Nine impenetrable particles of unequal masses

Point particles of masses 6, 2, 1, 1, 2, 2, 6, 6 and 6 keep that order in a hard box of length 1. H = −Σ(1/mᵢ)∂ᵢ², and ψ vanishes at every contact, so this is a billiard in a 9-simplex. Bound its ground energy E, in units of π².

Bounds are rounded outwards (lower ones down, upper ones up). Percentages come from the printed bounds.

Equal masses m are free fermions with E = 285/m, and adding mass lowers E, so 95/2 ≤ E ≤ 285.

Let s₀, …, s₉ be the gaps. Their product φ is positive, and its local energy Hφ/φ, whose minimum is a lower bound (Barta), is 1/(3s₀s₁) + 1/(s₁s₂) + 2/(s₂s₃) + 2/(s₃s₄) + 1/(s₄s₅) + 1/(s₅s₆) + 1/(3s₆s₇) + 1/(3s₇s₈) + 1/(3s₈s₉). Apply AM–GM with the weights (5, 6, 8, 8, 5, 7, 4, 4, 5)/52. The resulting monomial is least at s = (5, 11, 14, 16, 13, 12, 11, 8, 9, 5)/104, so π²E ≥ 8×52³/(5¹⁰·8²⁴·9⁹·10⁵·11²²·12¹⁸·13¹³·14²¹·16¹⁶·24⁸·30¹⁰)^(1/52), or E ≥ 66.35.

Dropping the kinetic energy of every (k + 1)-th particle turns it into a wall that may stand anywhere. A block between walls costs e/length², and by Hölder the blocks together cost at least (Σ∛e)³. Unequal blocks are triangles and tetrahedra, certified by finite elements. Their e and all cube roots are rounded down.

k | frozen particles | blocks' masses and e | cost
1 | 1, 3, 5, 7, 9 | (2) 1/2; (1) 1; (2) 1/2; (6) 1/6 | (0.793 + 1 + 0.793 + 0.550)³ ≥ 30.84
1 | 2, 4, 6, 8 | (6) 1/6; (1) 1; (2) 1/2; (6) 1/6; (6) 1/6 | (0.550 + 1 + 0.793 + 0.550 + 0.550)³ ≥ 40.81
2 | 1, 4, 7 | (2, 1) 3.643; (2, 2) 5/2; (6, 6) 5/6 | (1.538 + 1.357 + 0.941)³ ≥ 56.44
2 | 2, 5, 8 | (6) 1/6; (1, 1) 5; (2, 6) 1.555; (6) 1/6 | (0.550 + 1.709 + 1.158 + 0.550)³ ≥ 62.42
2 | 3, 6, 9 | (6, 2) 1.555; (1, 2) 3.643; (6, 6) 5/6 | (1.158 + 1.538 + 0.941)³ ≥ 48.10
3 | 1, 5, 9 | (2, 1, 1) 11.25; (2, 6, 6) 3.665 | (2.240 + 1.541)³ ≥ 54.05
3 | 2, 6 | (6) 1/6; (1, 1, 2) 11.25; (6, 6, 6) 7/3 | (0.550 + 2.240 + 1.326)³ ≥ 69.73
3 | 3, 7 | (6, 2) 1.555; (1, 2, 2) 9.163; (6, 6) 5/6 | (1.158 + 2.092 + 0.941)³ ≥ 73.61
3 | 4, 8 | (6, 2, 1) 6.832; (2, 2, 6) 5.063; (6) 1/6 | (1.897 + 1.717 + 0.550)³ ≥ 72.19

Each particle moves in k of its k + 1 rows, so E ≥ 30.84 + 40.81 ≥ 71.65, E ≥ (56.44 + 62.42 + 48.10)/2 ≥ 83.48 and E ≥ (54.05 + 69.73 + 73.61 + 72.19)/3 ≥ 89.86. From above, try Πsᵃ, with a power a for each gap.

gap | adjacent Σ1/m | a | Σ(1/m)/(2a − 1) | mean s
s₀ | 1/6 | 1 | 1/6 | 3/41 = 0.073
s₁ | 1/6 + 1/2 = 2/3 | 3/2 | 1/3 | 4/41 = 0.098
s₂ | 1/2 + 1 = 3/2 | 2 | 1/2 | 5/41 = 0.122
s₃ | 1 + 1 = 2 | 9/4 | 4/7 | 5.5/41 = 0.134
s₄ | 1 + 1/2 = 3/2 | 2 | 1/2 | 5/41 = 0.122
s₅ | 1/2 + 1/2 = 1 | 7/4 | 2/5 | 4.5/41 = 0.110
s₆ | 1/2 + 1/6 = 2/3 | 3/2 | 1/3 | 4/41 = 0.098
s₇ | 1/6 + 1/6 = 1/3 | 5/4 | 2/9 | 3.5/41 = 0.085
s₈ | 1/6 + 1/6 = 1/3 | 5/4 | 2/9 | 3.5/41 = 0.085
s₉ | 1/6 | 1 | 1/6 | 3/41 = 0.073

With Σ(2a + 1) = 41 and the fourth column's sum, Dirichlet's integral gives π²E ≤ 40×39×(1076/315)/4. A polynomial factor improves on it:

degree | terms | E ≤ | excess over 89.86 | time
0 | 1 | 135.0 | 50% | 7 ms
1 | 10 | 131.7 | 47% | 8 ms
2 | 55 | 123.7 | 38% | 10 ms
3 | 220 | 119.5 | 33% | 90 ms

So 89.86 ≤ E ≤ 119.5, where the lower bound is that of k = 3. The last trial state has the mean gaps (0.065, 0.099, 0.130, 0.144, 0.130, 0.113, 0.098, 0.079, 0.078, 0.064).